Testing a trial state with one node for a well between two plateaus

(a) A particle on the line has H = −d²/dx² + V with V = 60 tanh⁴x − 2 tanh x (ħ²/2m = 1). E₀ < E₁ < … are its levels. Put t = tanh x ∈ (−1, 1), so that t′ = 1 − t² and V = 60t⁴ − 2t, which tends to 62 on the left and 58 on the right. The state ψ = (1/5 + t)φ with φ = sech⁵x has as many nodes as the eigenfunction of E₁, and mean energy C. Prove or refute the claim E₁ ≤ C.
(b) A particle on the line has H = −d²/dx² + V with V = 60 tanh⁴x − 4 tanh x (ħ²/2m = 1). Put t = tanh x ∈ (−1, 1), so that t′ = 1 − t² and V = 60t⁴ − 4t, which tends to 64 on the left and 56 on the right. The state ψ = (1/6 + t)φ with φ = sech⁵x has as many nodes as the eigenfunction of E₁, and mean energy C. The rest is as in (a).

Bounds are rounded outwards (lower ones down, upper ones up), and C is rounded towards E₁. Gaps and percentages come from the rounded numbers as printed.

(a) The variational principle covers the trial state only if it is orthogonal to the exact lowest state. Here ψ′/φ = −6t² − t + 1. Averaging over the normalized φ², (n + 10)⟨tⁿ⁺¹⟩ = n⟨tⁿ⁻¹⟩, so ⟨t⟩ = 0, ⟨t²⟩ = 1/11, ⟨t³⟩ = 0, ⟨t⁴⟩ = 3/143, ⟨t⁵⟩ = 0 and ⟨t⁶⟩ = 1/143. Then
  norm = ⟨t² + 2t/5 + 1/25⟩ = 1/11 + 1/25 = 36/275
  kinetic = ⟨36t⁴ + 12t³ − 11t² − 2t + 1⟩ = 108/143 − 1 + 1 = 108/143
  potential = ⟨60t⁶ + 24t⁵ + 12t⁴/5 − 2t³ − 4t²/5 − 2t/25⟩ = 60/143 + 36/715 − 4/55 = 284/715
so C = (108/143 + 284/715)/(36/275) = 1030/117 < 8.81.

The Rosen–Morse potential V₀ = 30t² − 5t/3 has levels eₙ = 30 − (5 − n)² − (25/36)/(5 − n)² while 5 − n > √30/6, and a continuum from 85/3. Since
  V − V₀ + 49/12 = 60t⁴ − 30t² − t/3 + 49/12 = 60(t² − 1/4)² + (1/3)(1 − t) ≥ 0
min–max gives E₁ ≥ 8039/576 − 49/12 = 5687/576. That exceeds C, so the claim is false.

A second Ritz value is always an upper bound. Take φ = sech⁵x and the orthogonal χ = tφ. Matrix elements are taken as (g, Hh) = ∫(g′h′ + Vgh). Averaging over the normalized φ², (n + 10)⟨tⁿ⁺¹⟩ = n⟨tⁿ⁻¹⟩, so ⟨t⟩ = 0, ⟨t²⟩ = 1/11, ⟨t³⟩ = 0, ⟨t⁴⟩ = 3/143, ⟨t⁵⟩ = 0 and ⟨t⁶⟩ = 1/143. Then
  (φ, Hφ) = ⟨60t⁴ + 25t² − 2t⟩ = 180/143 + 25/11 = 505/143
  (φ, Hχ) = ⟨60t⁵ + 30t³ − 2t² − 5t⟩ = −2/11
  (χ, Hχ) = ⟨60t⁶ + 36t⁴ − 2t³ − 12t² + 1⟩ = 60/143 + 108/143 − 12/11 + 1 = 155/143
  ‖χ‖² = ⟨t²⟩ = 1/11
The Ritz values solve (E − 505/143)(E − 155/13) = 4/11, so E₀ ≤ 85/11 − √((600/143)² + 4/11) < 3.49 and E₁ ≤ 85/11 + √((600/143)² + 4/11) < 11.97.

So 9.87 ≤ E₁ ≤ 11.97, a gap of 25% of the spacing E₁ − E₀ (8.37). Numerically (uncertified) E₁ ≈ 11.791. On the same scale the lower bound misses it by 23%, and the upper by 2.1%.

(b) Here ψ′/φ = −6t² − 5t/6 + 1. Averaging over the normalized φ², (n + 10)⟨tⁿ⁺¹⟩ = n⟨tⁿ⁻¹⟩, so ⟨t⟩ = 0, ⟨t²⟩ = 1/11, ⟨t³⟩ = 0, ⟨t⁴⟩ = 3/143, ⟨t⁵⟩ = 0 and ⟨t⁶⟩ = 1/143. Then
  norm = ⟨t² + t/3 + 1/36⟩ = 1/11 + 1/36 = 47/396
  kinetic = ⟨36t⁴ + 10t³ − 407t²/36 − 5t/3 + 1⟩ = 108/143 − 37/36 + 1 = 3745/5148
  potential = ⟨60t⁶ + 20t⁵ + 5t⁴/3 − 4t³ − 4t²/3 − t/9⟩ = 60/143 + 5/143 − 4/33 = 1/3
so C = (3745/5148 + 1/3)/(47/396) = 5461/611 < 8.94.

The Rosen–Morse potential V₀ = 30t² − 4t has levels eₙ = 30 − (5 − n)² − 4/(5 − n)² while 5 − n > √2, and a continuum from 26. Since
  V − V₀ + 15/4 = 60t⁴ − 30t² + 15/4 = 60(t² − 1/4)² ≥ 0
min–max gives E₁ ≥ 55/4 − 15/4 = 10. That exceeds C, so the claim is false.

Take φ = e^(x/2) sech⁵x and the orthogonal χ = (t − 1/10)φ. Averaging over the normalized φ², (n + 10)⟨tⁿ⁺¹⟩ = n⟨tⁿ⁻¹⟩ + ⟨tⁿ⟩, so ⟨t⟩ = 1/10, ⟨t²⟩ = 1/10, ⟨t³⟩ = 1/40, ⟨t⁴⟩ = 1/40, ⟨t⁵⟩ = 1/112 and ⟨t⁶⟩ = 1/112. Then
  (φ, Hφ) = ⟨60t⁴ + 25t² − 9t + 1/4⟩ = 3/2 + 5/2 − 9/10 + 1/4 = 67/20
  (φ, Hχ) = ⟨60t⁵ − 6t⁴ + 30t³ − 12t² − 77t/20 + 19/40⟩ = 15/28 − 3/20 + 3/4 − 6/5 − 77/200 + 19/40 = 9/350
  (χ, Hχ) = ⟨60t⁶ − 12t⁵ + 183t⁴/5 − 16t³ − 48t²/5 + 93t/50 + 361/400⟩ = 15/28 − 3/28 + 183/200 − 2/5 − 24/25 + 93/500 + 361/400 = 15009/14000
  ‖χ‖² = ⟨t² − t/5 + 1/100⟩ = 1/10 − 1/50 + 1/100 = 9/100
The Ritz values solve (E − 67/20)(E − 5003/420) = 9/1225, so E₀ ≤ 641/84 − √((899/210)² + 9/1225) < 3.35 and E₁ ≤ 641/84 + √((899/210)² + 9/1225) < 11.92.

So 10.00 ≤ E₁ ≤ 11.92, a gap of 23% of the spacing E₁ − E₀ (8.47). Numerically (uncertified) E₁ ≈ 11.750. On the same scale the lower bound misses it by 21%, and the upper by 2.0%.